Magnetization curves of an Ising model on the square lattice, with J₁, J₂, J₃ and J₅

The infinite square lattice consists of the integer points (x, y), with metric R² = x² + y². Each site has a spin σ = ±1, and H = Σ J σᵢσⱼ, counting each pair once, with couplings labelled by symmetry class.

class | R² | example | pairs per site
1 | 1 | (0,0) to (1,0) | 2
2 | 2 | (0,0) to (1,1) | 2
3 | 4 | (0,0) to (2,0) | 2
5 | 8 | (0,0) to (2,2) | 2

Bound the least energy per site E₀ at each magnetization M from 0 to 1/2, for (J₁, J₂, J₃, J₅) = (6, −1, 2, 2).

With spatial averages M = ⟨σ⟩ and C = ⟨σᵢσⱼ⟩, the energy per site is E = 2J₁C₁ + 2J₂C₂ + 2J₃C₃ + 2J₅C₅. An inequality that holds in every state of a small cluster can be averaged over all the cluster's symmetry images. That makes it a linear constraint on these moments in any configuration, periodic or not. Below, a, b, c, … are the values on a cluster's sites, in order, and brackets give the classes of their pairs. Coexisting domains of two structures attain the chord between their points (M, E). Kanamori's method proves a chord to be E₀ by writing E minus the chord as a sum of nonnegative terms.

For (6, −1, 2, 2), E = 12C₁ − 2C₂ + 4C₃ + 4C₅. A search of periodic cells suggests these structures, with moments (M, C₁, C₂, C₃, C₅):
I: σ = −1 only where 2x + y ≡ 0, 1 mod 4 (4-site cell); (0, −1/2, 0, 0, −1); E = −10
II: σ = −1 only where 3x + 2y ≡ 0, 1, 5, 6 mod 12 (12-site cell); (1/3, −1/3, 1/3, 1/6, −1/3); E = −16/3
III: σ = −1 only where 3x + 2y ≡ 0, 1, 5, 6 mod 13 (13-site √13×√13 cell); (5/13, −3/13, 5/13, 1/13, −3/13); E = −54/13
IV: σ = −1 only where 2x − y ≡ 0, 3 mod 8 (8-site cell); (1/2, 0, 1/4, 0, 0); E = −1/2

On the straight row a (0,0), b (1,1), c (2,2) [ab, bc in class 2; ac in 5], ⟨(a−b+c)²⟩ = 3 − 4C₂ + 2C₅ ≥ 1, as the sum is odd, so L₁ = 1 − 2C₂ + C₅ ≥ 0.
On the square a (0,0), b (1,0), c (0,1), d (1,1) [ab, ac, bd, cd in 1; ad, bc in 2], ⟨(a+b+c+d−1)²⟩ = 5 − 8M + 8C₁ + 4C₂ ≥ 1, so L₂ = 1 − 2M + 2C₁ + C₂ ≥ 0.
On a (1,−1), b (0,0), c (1,0), d (2,0), e (−1,1), f (0,1), g (1,1), k (2,1), l (3,1), m (0,2), o (1,2), p (2,2), r (1,3), add these lines, whose means follow the arrows:
  −(b + d + m + p) − 2(a + c + e + f + k + l + o + r) − 4g → −24M
  2(cg + fg + gk + go) + ac + bc + bf + cd + dk + ef + fm + kl + kp + mo + op + or → 20C₁
  bg + dg + gm + gp → 4C₂
  ag + co + eg + fk + gl + gr → 6C₃
  ae + al + er + lr → 4C₅
Over 2¹³ states the least sum is −14, so L₃ = 7 − 12M + 10C₁ + 2C₂ + 3C₃ + 2C₅ ≥ 0.
On a (−1,−1), b (0,−1), c (1,−1), d (2,−1), e (−1,0), f (0,0), g (1,0), k (2,0), l (−1,1), m (0,1), o (1,1), p (2,1), r (−1,2), s (0,2), t (1,2), u (2,2), add:
  −2(a + d + r + u) − 3(b + c + e + k + l + p + s + t) − 6(f + g + m + o) → −56M
  4(fg + fm + go + mo) + 2(ab + ae + cd + dk + lr + pu + rs + tu) + bc + bf + cg + ef + el + gk + kp + lm + ms + op + ot + st → 44C₁
  be + ck + ls + pt − (bg + cf + em + fl + gp + ko + mt + os) − 2(af + dg + mr + ou) → −12C₂
  ac + al + bd + bm + co + dp + eg + er + fk + fs + gt + ku + lo + mp + rt + su → 16C₃
  2(ao + bp + cl + dm + et + fu + gr + ks) → 16C₅
  bo + cm + eo + fp + ft + gl + gs + km − (ag + am + df + do + fr + gu + mu + or) → 0, in a further class 4, with R² = 5
Over 2¹⁶ states the least sum is −40, so L₄ = 10 − 14M + 11C₁ − 3C₂ + 4C₃ + 4C₅ ≥ 0.
On the sites of L₄, add:
  −2(a + b + c + d + e + k + l + p + r + s + t + u) − 4(f + g + m + o) → −40M
  3(fg + fm + go + mo) + 2(ab + ae + bc + cd + dk + el + kp + lr + pu + rs + st + tu) → 36C₁
  −2(bg + cf + em + fl + fo + gm + gp + ko + mt + os) − 3(af + dg + mr + ou) → −32C₂
  2(ac + al + bd + dp + er + ku + rt + su) + bm + co + eg + fk + fs + gt + lo + mp → 24C₃
  3(ao + dm + fu + gr) + 2(bp + cl + et + ks) → 20C₅
  bo + cm + eo + fp + ft + gl + gs + km − (ag + am + df + do + fr + gu + mu + or) → 0, in class 4
Over 2¹⁶ states the least sum is −40, so L₅ = 10 − 10M + 9C₁ − 8C₂ + 6C₃ + 5C₅ ≥ 0.
Chord I–II is not proved: E − (14M − 214/21) = (19/21)L₁ + (17/21)L₂ + (2/3)L₃ + (1/7)L₄ + (5/21)L₅ ≥ 0 falls 4/21 short, at moments (4/21, −3/7, 5/21, 1/21, −11/21) for which no structure was found.
On (0,0), (2,2) [in class 5], L₆ = ⟨(1−a)(1−b)⟩ = 1 − 2M + C₅ ≥ 0.
On a (0,0), b (1,0), c (2,0), d (0,1), e (1,1), f (2,1), g (0,2), k (1,2), l (2,2), add:
  −2e − 5(b + d + f + k) − 9(a + c + g + l) → −58M
  3(ab + ad + bc + cf + dg + fl + gk + kl) + be + de + ef + ek → 28C₁
  bd + bf + dk + fk → 4C₂
  3(ac + ag + cl + gl) − 2(bk + df) → 8C₃
  3(al + cg) → 6C₅
Over 2⁹ states the least sum is −28, so L₇ = 14 − 29M + 14C₁ + 2C₂ + 4C₃ + 3C₅ ≥ 0.
On a (−1,0), b (0,0), c (1,0), d (2,0), e (0,1), f (1,1), g (2,1), k (0,2), l (1,2), m (2,2), add:
  −(a + b + c + e + f) − 2(d + g + k + m) − 3l → −16M
  ab + bc + cd + dg + ef + ek + fl + gm + kl + lm → 10C₁
  gl − (ae + bf + df + fm) → −3C₂
  ac + bd + dm + km → 4C₃
  al + bm + dk → 3C₅
  gk − ak → 0, in class 4
Over 2¹⁰ states the least sum is −10, so L₈ = 10 − 16M + 10C₁ − 3C₂ + 4C₃ + 3C₅ ≥ 0.
Chord II–III is exact, as E − (23M − 13) = (3/4)L₁ + (1/4)L₆ + (1/2)L₇ + (1/2)L₈ ≥ 0.
On (0,0), (1,0) [in class 1], L₉ = ⟨(1−a)(1−b)⟩ = 1 − 2M + C₁ ≥ 0.
On the centred square a (0,0), b (2,0), c (1,1), d (0,2), e (2,2) [ac, bc, cd, ce in 2; ab, ad, be, de in 3; ae, bd in 5], ⟨(a+b−c+d+e−2)²⟩ = 9 − 12M − 8C₂ + 8C₃ + 4C₅ ≥ 1, so L₁₀ = 2 − 3M − 2C₂ + 2C₃ + C₅ ≥ 0.
Chord III–IV is exact, as E − ((95/3)M − 49/3) = (5/3)L₆ + (1/3)L₇ + (22/3)L₉ + (4/3)L₁₀ ≥ 0.

So in a field, with energy E − hM, M = 5/13 for 23 < h < 95/3. This leaves out the structures next to an unproved chord. A linear program at fixed M also bounds E₀, starting from the range that the one-site moment leaves each term alone (Fréchet's inequalities). The table gives its bound at the M of I, II, III and IV as larger clusters are admitted, and the worst gap there, relative to the 10 by which I beats a random arrangement with the same M, which has E = 0.

M | 0 | 1/3 | 5/13 | 1/2 | gap
each term alone (Fréchet) | −22 | −26/3 | −86/13 | −2 | 120%
plus L on ≤ 3 sites | −20 | −22/3 | −70/13 | −1 | 100%
plus L on ≤ 4 sites | −14 | −22/3 | −70/13 | −1 | 40%
plus L on ≤ 5 sites | −12 | −6 | −58/13 | −1/2 | 20%
plus L on ≤ 9 sites | −12 | −11/2 | −54/13 | −1/2 | 20%
plus L on ≤ 10 sites | −12 | −16/3 | −54/13 | −1/2 | 20%
plus L on ≤ 13 sites | −54/5 | −16/3 | −54/13 | −1/2 | 8.0%
plus L on ≤ 16 sites | −274/27 | −16/3 | −54/13 | −1/2 | 1.5%

The searches whose results were kept took 2 s.